Density-matrix bounds for silanol (H₃SiOH) as the Si–O bond stretches, (8e, 8o)

The model geometry is Cs, with these bond lengths in Å: Si–O 1.66; O–H1 0.96; Si–H2, Si–H3 1.49; Si–H4 1.48. Angles: H4–Si–O 106°, H2–Si–O 112°, H1–O–Si 120°. Dihedrals: H2–Si–O–H1 61°, H4–Si–O–H1 180°. From there Si–O is set to r = 1.66, 2, 2.4, 2.8, 3.3 and 4.1 Å, the pieces moving rigidly. At each point H is the Coulomb Hamiltonian of 8 electrons in the 8 natural orbitals of a ¹A′ CASSCF/cc-pVDZ solution, with 9 inner orbitals (7 a′, 2 a″) kept full. This finite model is defined by its integrals in double precision, and its lower bounds say nothing about the continuum.

Orbitals at 1.66 Å (Cs labels; main atomic weights):
1 (a′): σ(Si–O, Si–H); Si 3s 43%, O 2p 27%
2 (a′): σ(Si–O); O 2p 42%, Si 3p 21%, H2/H3 1s 13%
3 (a′): σ(Si–H4); H4 1s 38%, Si 3p 37%
4 (a″): σ(Si–H2, Si–H3); H2/H3 1s 61%, Si 3p 35%
5 (a′): σ*(Si–O, Si–H); Si 3s 49%, H2/H3 1s 33%
6 (a′): σ*(Si–H4); Si 3p 52%, H4 1s 31%
7 (a″): σ*(Si–H2, Si–H3); Si 3p 50%, H2/H3 1s 37%, non-valence 11%
8 (a′): σ*(Si–O); Si 3p 45%, H2/H3 1s 8%, non-valence 34%

E(r) is H's lowest singlet eigenvalue, in millihartree (mEh) from −366.152 hartree. The correlation energy will mean its depth below the restricted Hartree–Fock solution of H that is reached from Φ, the closed-shell determinant of these orbitals with most weight in that state. How do the lower bounds hold up along this path, and do MP2 or coupled cluster fall below them?

Energy bounds are rounded outwards (lower ones down, upper ones up), and MP2, CCSD and CCSD(T) energies towards E. The bounds' gaps, and the percentages that follow, come from the printed numbers.

⟨H⟩ is linear in the one- and two-electron density matrices (the moments), so its minimum under conditions that every state obeys is a lower bound, here certified in interval arithmetic. The minimizing moments are called the optimum. With annihilators a, occupations n = a†a and their total N, ⟨B†B⟩ ≥ 0 for any linear combination B of monomials aa (D), a†a† (Q) or a†a (G). For aaa (T1) or a†aa (T2), the three-electron terms cancel in ⟨B†B + BB†⟩ ≥ 0. The moments are spin-invariant, and obey the sum rules ⟨X(N − 8)⟩ = ⟨XS_z⟩ = 0 for X = 1 or a†a.

Full CI gives the trial state Ψ (¹A′), which is numerically exact, so the gaps below are the lower bounds' own slack.
r | natural occupations | weight of Φ | correlation energy | E ≤
1.66 Å | 1.99 1.98 1.98 1.98 0.03 0.02 0.02 0.01 | 0.96 | 57.4 | −57.242
2 Å | 1.99 1.98 1.98 1.96 0.04 0.02 0.02 0.02 | 0.95 | 67.5 | −26.720
2.4 Å | 1.99 1.98 1.98 1.88 0.13 0.02 0.02 0.02 | 0.91 | 87.6 | 34.026
2.8 Å | 1.99 1.98 1.98 1.67 0.34 0.02 0.02 0.02 | 0.81 | 124 | 71.921
3.3 Å | 1.99 1.98 1.98 1.36 0.64 0.03 0.02 0.02 | 0.66 | 176 | 89.171
4.1 Å | 1.99 1.98 1.97 1.12 0.89 0.03 0.02 0.02 | 0.54 | 236 | 94.726

Lower bounds, with each gap as a share of the correlation energy:
r | DQ | DQG | DQG+T1 | DQG+T1+T2
1.66 Å | −110.8 (93%) | −62.85 (9.8%) | −58.033 (1.4%) | −57.267 (0.044%)
2 Å | −91.2 (96%) | −33.78 (10%) | −27.826 (1.6%) | −26.760 (0.059%)
2.4 Å | −33.5 (77%) | 24.88 (10%) | 32.304 (2.0%) | 33.945 (0.092%)
2.8 Å | 0.3 (58%) | 61.01 (8.8%) | 69.62 (1.9%) | 71.794 (0.10%)
3.3 Å | 11.9 (44%) | 77.74 (6.5%) | 86.72 (1.4%) | 89.017 (0.088%)
4.1 Å | 12.9 (35%) | 83.55 (4.7%) | 92.35 (1.0%) | 94.557 (0.072%)
mean seconds | 0.3 | 0.5 | 1 | 7.2

Next is the DQG optimum, uncertified. An eigenvalue is the least value of a condition's mean square over B with coefficients of norm 1 (– if above −10⁻⁵).
r | DQG gap | largest difference from Ψ's occupations | T1 eigenvalue | T2 eigenvalue | gap closed by T1
1.66 Å | 5.608 | 0.0038 | −0.0050 | −0.0076 | 86%
2 Å | 7.06 | 0.0057 | −0.0062 | −0.0097 | 84%
2.4 Å | 9.146 | 0.0075 | −0.0080 | −0.012 | 81%
2.8 Å | 10.911 | 0.0092 | −0.0095 | −0.015 | 79%
3.3 Å | 11.431 | 0.0099 | −0.010 | −0.017 | 79%
4.1 Å | 11.176 | 0.0098 | −0.010 | −0.017 | 79%

At 1.66 Å, Ψ has the leading weights |22220000⟩ 0.965, |22111010⟩ 0.0027, |22020200⟩ 0.0026 (digits are occupations of that point's natural orbitals, in order). The DQG optimum violates T2, for example on orbitals 1 [σ(Si–O, Si–H)], 2 [σ(Si–O)], 5 [σ*(Si–O, Si–H)] and 8 [σ*(Si–O)]. Take B₁ = a†₂↓a₈↑a₁↑ and B₂ = a†₁↓a₅↑a₁↑ (braces are anticommutators).
rounded mean of | Ψ | DQG
{B₁†, B₁} = n₁↑(1−n₂↓)n₈↑ + (1−n₁↑)n₂↓(1−n₈↑) = n₂↓ − n₁↑n₂↓ + n₁↑n₈↑ − n₂↓n₈↑ | 0.0058 | 0.0049
{B₂†, B₂} = n₁↑(1−n₁↓)n₅↑ + (1−n₁↑)n₁↓(1−n₅↑) | 0.0036 | −0.0003
{B₁†, B₂} = −[n₁↑ + (1−n₁↑)]a†₁↓a†₈↑a₅↑a₂↓ = −a†₁↓a†₈↑a₅↑a₂↓ | −0.0017 | −0.0021
The last column's −0.0003 for B₂ is already impossible, and the cross term makes it worse. For B = B₁ + 2B₂, ⟨B†B + BB†⟩ = 0.0049 − 4×0.0003 − 4×0.0021 = −0.0047, against 0.0134 in Ψ. Alone, this 2×2 block gives E ≥ −62.81, closing 0.7% of the gap.

That optimum also violates T1, for example on orbitals 1 [σ(Si–O, Si–H)], 6 [σ*(Si–H4)] and 8 [σ*(Si–O)]. For B = a₈↑a₆↑a₁↓, {B†, B} = n₁↓n₆↑n₈↑ + (1−n₁↓)(1−n₆↑)(1−n₈↑) = 1 − n₁↓ − n₆↑ − n₈↑ + n₁↓n₆↑ + n₁↓n₈↑ + n₆↑n₈↑ has the mean 0.0031 in Ψ, but −0.0006 in that optimum. Alone, this inequality gains next to nothing.

At 3.3 Å, where the DQG gap is largest in mEh, Ψ has the leading weights |22220000⟩ 0.660, |22202000⟩ 0.307, |12120110⟩ 0.0023. The DQG optimum violates T2, for example on orbitals 1 [σ(Si–H)], 5 [σ*(Si–O)] and 6 [σ*(Si–H)]. Take B₁ = a†₅↓a₅↑a₁↓ and B₂ = a†₅↓a₆↑a₁↓.
rounded mean of | Ψ | DQG
{B₁†, B₁} = n₁↓n₅↑(1−n₅↓) + (1−n₁↓)(1−n₅↑)n₅↓ = n₅↓ + n₁↓n₅↑ − n₁↓n₅↓ − n₅↑n₅↓ | 0.0022 | 0.0038
{B₂†, B₂} = n₁↓(1−n₅↓)n₆↑ + (1−n₁↓)n₅↓(1−n₆↑) | 0.0080 | 0.0031
{B₁†, B₂} = [n₁↓(1−n₅↓) − (1−n₁↓)n₅↓]a†₅↑a₆↑ = (n₁↓ − n₅↓)a†₅↑a₆↑ | 0.0021 | 0.0067
In the last column the cross term's size exceeds the Cauchy–Schwarz limit √(0.0038×0.0031) = 0.0034. For B = B₁ − B₂, ⟨B†B + BB†⟩ = 0.0038 + 0.0031 − 2×0.0067 = −0.0065, against 0.0060 in Ψ. Alone, this 2×2 block gives E ≥ 77.83, closing 0.8% of the gap.

That optimum also violates T1, for example on orbitals 1 [σ(Si–H)], 4 [σ(Si–O)], 5 [σ*(Si–O)] and 6 [σ*(Si–H)]. Take B₁ = a₆↓a₄↑a₁↑ and B₂ = a₅↓a₄↑a₁↑.
rounded mean of | Ψ | DQG
{B₁†, B₁} = n₁↑n₄↑n₆↓ + (1−n₁↑)(1−n₄↑)(1−n₆↓) = 1 − n₁↑ − n₄↑ − n₆↓ + n₁↑n₄↑ + n₁↑n₆↓ + n₄↑n₆↓ | 0.0074 | 0.0036
{B₂†, B₂} = n₁↑n₄↑n₅↓ + (1−n₁↑)(1−n₄↑)(1−n₅↓) | 0.0016 | 0.0021
{B₁†, B₂} = [n₁↑n₄↑ − (1−n₁↑)(1−n₄↑)]a†₆↓a₅↓ = −(1 − n₁↑ − n₄↑)a†₆↓a₅↓ | 0.0025 | 0.0051
In the last column the cross term's size exceeds the Cauchy–Schwarz limit √(0.0036×0.0021) = 0.0027. For B = B₁ − B₂, ⟨B†B + BB†⟩ = 0.0036 + 0.0021 − 2×0.0051 = −0.0045, against 0.0040 in Ψ. Alone, this 2×2 block gives E ≥ 77.80, closing 0.5% of the gap.

At 4.1 Å, Ψ has the leading weights |22220000⟩ 0.539, |22202000⟩ 0.428, |12120110⟩ 0.0019. The DQG optimum violates T2, for example on orbitals 1 [σ(Si–H)], 5 [σ*(Si–O)] and 6 [σ*(Si–H)]. Take B₁ = a†₅↓a₆↑a₁↓ and B₂ = a†₅↓a₅↑a₁↓.
rounded mean of | Ψ | DQG
{B₁†, B₁} = n₁↓(1−n₅↓)n₆↑ + (1−n₁↓)n₅↓(1−n₆↑) = n₅↓ − n₁↓n₅↓ + n₁↓n₆↑ − n₅↓n₆↑ | 0.0074 | 0.0024
{B₂†, B₂} = n₁↓n₅↑(1−n₅↓) + (1−n₁↓)(1−n₅↑)n₅↓ | 0.0021 | 0.0022
{B₁†, B₂} = [n₁↓(1−n₅↓) − (1−n₁↓)n₅↓]a†₆↑a₅↑ = (n₁↓ − n₅↓)a†₆↑a₅↑ | 0.0017 | 0.0049
In the last column the cross term's size exceeds the Cauchy–Schwarz limit √(0.0024×0.0022) = 0.0023. For B = B₁ − B₂, ⟨B†B + BB†⟩ = 0.0024 + 0.0022 − 2×0.0049 = −0.0052, against 0.0061 in Ψ. Alone, this 2×2 block, the better of two tried, gives E ≥ 83.58, closing 0.3% of the gap.

MP2, CCSD (iterated from the CISD amplitudes) and CCSD(T) are floating-point values for the same H, on the restricted Hartree–Fock solution that Φ relaxes to. A value below a lower bound is marked with the first rung that shows it. A ? means that the printed bounds do not decide. Unmarked values lie above E.
r | HOMO–LUMO gap (hartree) | MP2 | CCSD | CCSD(T)
1.66 Å | 0.95 | −38.3 | −57.080 | −57.190
2 Å | 0.87 | −3.1 | −26.47 | −26.638
2.4 Å | 0.60 | 68.3 | 34.59 | 34.200
2.8 Å | 0.40 | 126.0 | 73.20 | 72.19
3.3 Å | 0.27 | 166.0 | 91.3 | 89.097 ?
4.1 Å | 0.18 | 168.8 | 97.6 | 93.57 < DQG+T1+T2
CCSD(T) is below this H's exact energy at 4.1 Å, by at least 94.557 − 93.57 = 0.987 mEh (0.42% of the correlation energy).

One point's lower bound and another's upper bound enclose E(4.1 Å) − E(1.66 Å), which the trial energies put at 151.968.
conditions | at least | at most | width over that
DQG | 83.55 − (−57.242) = 140.792 | 94.726 − (−62.85) = 157.576 | 11%
DQG+T1 | 92.35 − (−57.242) = 149.592 | 94.726 − (−58.033) = 152.759 | 2.1%
DQG+T1+T2 | 94.557 − (−57.242) = 151.799 | 94.726 − (−57.267) = 151.993 | 0.13%
DQG proves that 1.66 Å is the lowest of these points in this orbital space, whereas DQ cannot rule out 2 Å.